Concavity in a coupling for Rydberg atoms with blockade on a graph of eight sites and 15 bonds

The bonds ⟨ij⟩ are 1–2, 1–3, 1–4, 2–3, 2–4, 2–5, 3–4, 3–6, 4–7, 5–6, 5–7, 5–8, 6–7, 6–8, 7–8. Each atom is 0 or 1 (excited, at energy δ), and bonded atoms are never both excited. Each allowed flip has amplitude −g. Bound the lowest eigenvalue E(δ) over the whole range given, and at its midpoint the ground-state mean O of dH/dδ, which is the number of excited sites.
  (a) g = 1 on sites 1, 8 and 2 elsewhere; −3 ≤ δ ≤ −1
  (b) g = 1; −9 ≤ δ ≤ −3
  (c) g = 3; −1 ≤ δ ≤ 5
  (d) g = 3; −3 ≤ δ ≤ 1

Bounds are rounded outwards (lower ones down, upper ones up). Percentages come from the rounded numbers as printed.

(a) No off-diagonal element is positive, so by Perron–Frobenius some ground state is nonnegative and has every symmetry. Up to the site permutations (1 8)(2 6 4 5 3 7) and (2 3)(5 6), the amplitudes (with their weights) are ψ₁ on 00000000 (1), ψ₂ on 10000000 (2), ψ₃ on 01000000 (6), ψ₄ on 10001000 (6), ψ₅ on 10000001 (1), ψ₆ on 01000100 (6). The weight w counts the configurations that share an amplitude. H is symmetric for the squared norm Σ wψ², and ⟨H⟩ = Σ wψ(Hψ)/Σ wψ². On the amplitudes, H acts as
  (Hψ)₁ = −2ψ₂ − 12ψ₃
  (Hψ)₂ = −ψ₁ + δψ₂ − 6ψ₄ − ψ₅
  (Hψ)₃ = −2ψ₁ + δψ₃ − ψ₄ − 4ψ₆
  (Hψ)₄ = −2ψ₂ − ψ₃ + 2δψ₄
  (Hψ)₅ = −2ψ₂ + 2δψ₅
  (Hψ)₆ = −4ψ₃ + 2δψ₆

For any positive ψ, the lowest level is a weighted average of the entry-by-entry ratios Hψ/ψ, as the overlap of ψ with that nonnegative ground state shows. So the least ratio is a lower bound (Barta). Barta's bound at the two ends:
  at δ = −3, ψ = (44, 25, 33, 20, 13, 32) gives Hψ = (−446, −252, −335, −203, −128, −324) and E ≥ −335/33 ≥ −10.16
  at δ = −1, ψ = (59, 23, 34, 14, 9, 24) gives Hψ = (−454, −175, −262, −108, −64, −184) and E ≥ −54/7 ≥ −7.72
A minimum of linear functions is concave, so in between E lies above the chord through these bounds: E ≥ −6.5 + 1.22δ.

The trial state (15, 7, 10, 5, 3, 8) gives
  E ≤ [−2010 − 672 − 4020 − 720 − 42 − 1920 + (98 + 600 + 300 + 18 + 768)δ]/(225 + 98 + 600 + 150 + 9 + 384) = (−9384 + 1784δ)/1466,
so −8.940 ≤ E(−2) ≤ −8.83. The midpoint's ground state is a trial state at both ends, so E(midpoint ± s) ≤ E(midpoint) ± sO. Thus (−7.72 + 8.83) ≤ O ≤ (−8.83 + 10.16), or 1.110 ≤ O ≤ 1.330. Numerically (uncertified) E(−2) ≈ −8.837 and O ≈ 1.225, so the range is 18% of |O|.

(b) Now
  (Hψ)₁ = −2ψ₂ − 6ψ₃
  (Hψ)₂ = −ψ₁ + δψ₂ − 3ψ₄ − ψ₅
  (Hψ)₃ = −ψ₁ + δψ₃ − ψ₄ − 2ψ₆
  (Hψ)₄ = −ψ₂ − ψ₃ + 2δψ₄
  (Hψ)₅ = −2ψ₂ + 2δψ₅
  (Hψ)₆ = −2ψ₃ + 2δψ₆

Barta's bound at the two ends:
  at δ = −9, ψ = (6, 20, 12, 44, 55, 33) gives Hψ = (−112, −373, −224, −824, −1030, −618) and E ≥ −206/11 ≥ −18.73
  at δ = −3, ψ = (32, 40, 28, 38, 45, 32) gives Hψ = (−248, −311, −218, −296, −350, −248) and E ≥ −148/19 ≥ −7.79
The chord gives E ≥ −2.323 + 1.823δ, with its left end kept and its slope rounded down.

The trial state (2, 5, 3, 8, 10, 6) gives
  E ≤ [−56 − 360 − 396 − 384 − 100 − 216 + (50 + 54 + 768 + 200 + 432)δ]/(4 + 50 + 54 + 384 + 100 + 216) = (−1512 + 1504δ)/808,
so −13.261 ≤ E(−6) ≤ −13.03. The ends then give (−7.79 + 13.03)/3 ≤ O ≤ (−13.03 + 18.73)/3, or 1.746 ≤ O ≤ 1.900. Numerically E(−6) ≈ −13.042 and O ≈ 1.850, so the range is 8.3% of |O|.

(c) Now
  (Hψ)₁ = −6ψ₂ − 18ψ₃
  (Hψ)₂ = −3ψ₁ + δψ₂ − 9ψ₄ − 3ψ₅
  (Hψ)₃ = −3ψ₁ + δψ₃ − 3ψ₄ − 6ψ₆
  (Hψ)₄ = −3ψ₂ − 3ψ₃ + 2δψ₄
  (Hψ)₅ = −6ψ₂ + 2δψ₅
  (Hψ)₆ = −6ψ₃ + 2δψ₆

Barta's bound at the two ends:
  at δ = −1, ψ = (57, 35, 28, 18, 20, 16) gives Hψ = (−714, −428, −349, −225, −250, −200) and E ≥ −238/19 ≥ −12.53
  at δ = 5, ψ = (60, 21, 19, 7, 8, 7) gives Hψ = (−468, −162, −148, −50, −46, −44) and E ≥ −39/5 = −7.8
The chord gives E ≥ −11.742 + 0.788δ, with its left end kept and its slope rounded down.

The trial state (15, 7, 6, 3, 3, 3) gives
  E ≤ [−2250 − 1134 − 2592 − 702 − 126 − 648 + (98 + 216 + 108 + 18 + 108)δ]/(225 + 98 + 216 + 54 + 9 + 54) = (−7452 + 548δ)/656,
so −10.166 ≤ E(2) ≤ −9.68. The ends then give (−7.8 + 9.68)/3 ≤ O ≤ (−9.68 + 12.53)/3, or 0.626 ≤ O ≤ 0.950. Numerically E(2) ≈ −9.713 and O ≈ 0.786, so the range is 41% of |O|.

(d) Now
  (Hψ)₁ = −6ψ₂ − 18ψ₃
  (Hψ)₂ = −3ψ₁ + δψ₂ − 9ψ₄ − 3ψ₅
  (Hψ)₃ = −3ψ₁ + δψ₃ − 3ψ₄ − 6ψ₆
  (Hψ)₄ = −3ψ₂ − 3ψ₃ + 2δψ₄
  (Hψ)₅ = −6ψ₂ + 2δψ₅
  (Hψ)₆ = −6ψ₃ + 2δψ₆

Barta's bound at the two ends:
  at δ = −3, ψ = (56, 41, 32, 25, 29, 22) gives Hψ = (−822, −603, −471, −369, −420, −324) and E ≥ −14.76
  at δ = 1, ψ = (59, 29, 25, 13, 14, 12) gives Hψ = (−624, −307, −263, −136, −146, −126) and E ≥ −307/29 ≥ −10.59
The chord gives E ≥ −11.6325 + 1.0425δ.

The trial state (10, 6, 5, 3, 3, 3) gives
  E ≤ [−1260 − 792 − 1710 − 594 − 108 − 540 + (72 + 150 + 108 + 18 + 108)δ]/(100 + 72 + 150 + 54 + 9 + 54) = (−5004 + 456δ)/439,
so −12.675 ≤ E(−1) ≤ −12.43. The ends then give (−10.59 + 12.43)/2 ≤ O ≤ (−12.43 + 14.76)/2, or 0.920 ≤ O ≤ 1.165. Numerically E(−1) ≈ −12.449 and O ≈ 1.043, so the range is 23% of |O|.